Lowest level of a decomino with free and hard walls

· · A B ·
· C D E F
G H I J ·

In the union of these 10 unit squares, a particle has the energy ∫|∇ψ|² + ∮αψ², so that ∂ψ/∂n + αψ = 0 on the boundary. Here α = ∞ (hard, ψ = 0) along the right of B; and α = 0 (free, or Neumann) on every other wall. Bound the lowest eigenvalue λ, in the continuum. How does λ respond to a change of one wall?

Bounds are rounded outwards (lower ones down, upper ones up). Gaps come from the printed bounds.

Along a straight run of squares, the energy per unit probability is at least the lowest level of an interval with the same length and end coefficients.

direction | runs | length | α at the ends | level ≥
along x | AB | 2 | 0, ∞ | 0.6168
along x | CDEF, GHIJ | 4 | 0, 0 | 0
along y | ADI, BEJ | 3 | 0, 0 | 0
along y | CH | 2 | 0, 0 | 0
along y | F, G | 1 | 0, 0 | 0

No square's two runs are cheaper than C's, so slicing gives only λ ≥ 0.

From above, try a piecewise bilinear ψ with these corner values:

 ·  ·  8  6  0  ·
 · 14 11  7  0  4
17 15 13 10  7  3
17 16 14 11 10  ·

Summed over A to J, ∫|∇ψ|² = (82 + 256 + 52 + 112 + 316 + 118 + 16 + 30 + 60 + 52)/6 = 547/3 and ∫ψ² = (2344 + 508 + 6346 + 3838 + 1450 + 484 + 9514 + 7584 + 5214 + 3274)/36 = 10139/9. So λ ≤ 1641/10139 ≤ 0.1619.

Hersch's method gives each shared edge its own number p, and adds p∫ψ² over that edge to the energy on one side and −p∫ψ² on the other, which changes nothing in total. Each square then separates into intervals with these Robin coefficients at their ends (α at walls), and λ is at least the lowest square's level. The table gives each interval's two coefficients and its ground state, with rounded constants and coordinates measured within the square, and adds up the exact levels, each rounded down.

square | x ends: ground state | y ends: ground state | level ≥
A | (0, 0.5): cos(0.653x) | (−0.3, 0): cosh(0.577(1−y)) | 0.4267 − 0.3326 = 0.0941
B | (−0.5, ∞): sin(1.17(1−x)) | (−0.9, 0): cosh(1.12(1−y)) | 1.3585 − 1.2461 = 0.1124
C | (0, 0.2): cos(0.433x) | (−0.1, 0): cosh(0.322(1−y)) | 0.1873 − 0.1035 = 0.0838
D | (−0.2, 0.2): exp(−0.2x) | (−0.1, 0.3): cos(0.399y + 0.25) | −0.0400 + 0.1592 = 0.1192
E | (−0.2, −0.1): cosh(0.557(1−x) − 0.18) | (−0.2, 0.9): cos(0.648y + 0.30) | −0.3105 + 0.4193 = 0.1088
F | (0.1, 0): cos(0.311(1−x)) | (0, 0): 1 | 0.0967
G | (0, 0.1): cos(0.311x) | (0, 0): 1 | 0.0967
H | (−0.1, 0.1): exp(−0.1x) | (0, 0.1): cos(0.311y) | −0.0100 + 0.0967 = 0.0867
I | (−0.1, 0.1): exp(−0.1x) | (0, 0.1): cos(0.311y) | −0.0100 + 0.0967 = 0.0867
J | (−0.1, 0): cosh(0.322(1−x)) | (0, 0.2): cos(0.433y) | −0.1035 + 0.1873 = 0.0838

Hence λ ≥ 0.0838, set by C and J. Subdividing tightens this. Each row below uses the optimal p on its grid for the lower bound, and Rayleigh–Ritz with piecewise biquadratic functions for the upper one. Graded parts grow as 1:3:5:… from both ends.

parts per side | numbers p | functions | lower | upper | gap/upper | time
1 | 12 | 54 | 0.0941 | 0.1404 | 33% | 9 ms
2 equal | 64 | 188 | 0.1059 | 0.1349 | 21% | 20 ms
4 graded | 288 | 696 | 0.1169 | 0.1298 | 9.9% | 40 ms
8 graded | 1216 | 2672 | 0.1223 | 0.1278 | 4.3% | 0.1 s
16 graded | 4992 | 10464 | 0.1247 | 0.1270 | 1.8% | 0.6 s

With a single wall changed, the same two methods give these enclosures of λ, for six of the twelve walls.

wall | α | lower | upper
top of G | 0 → ∞ | 0.319 | 0.335
top of AB | 0 → ∞ | 0.1776 | 0.1803
bottom of GHIJ | 0 → ∞ | 0.680 | 0.695
bottom of F | 0 → ∞ | 0.1716 | 0.1751
right of F | 0 → ∞ | 0.1480 | 0.1493
top of C | 0 → ∞ | 0.3191 | 0.3278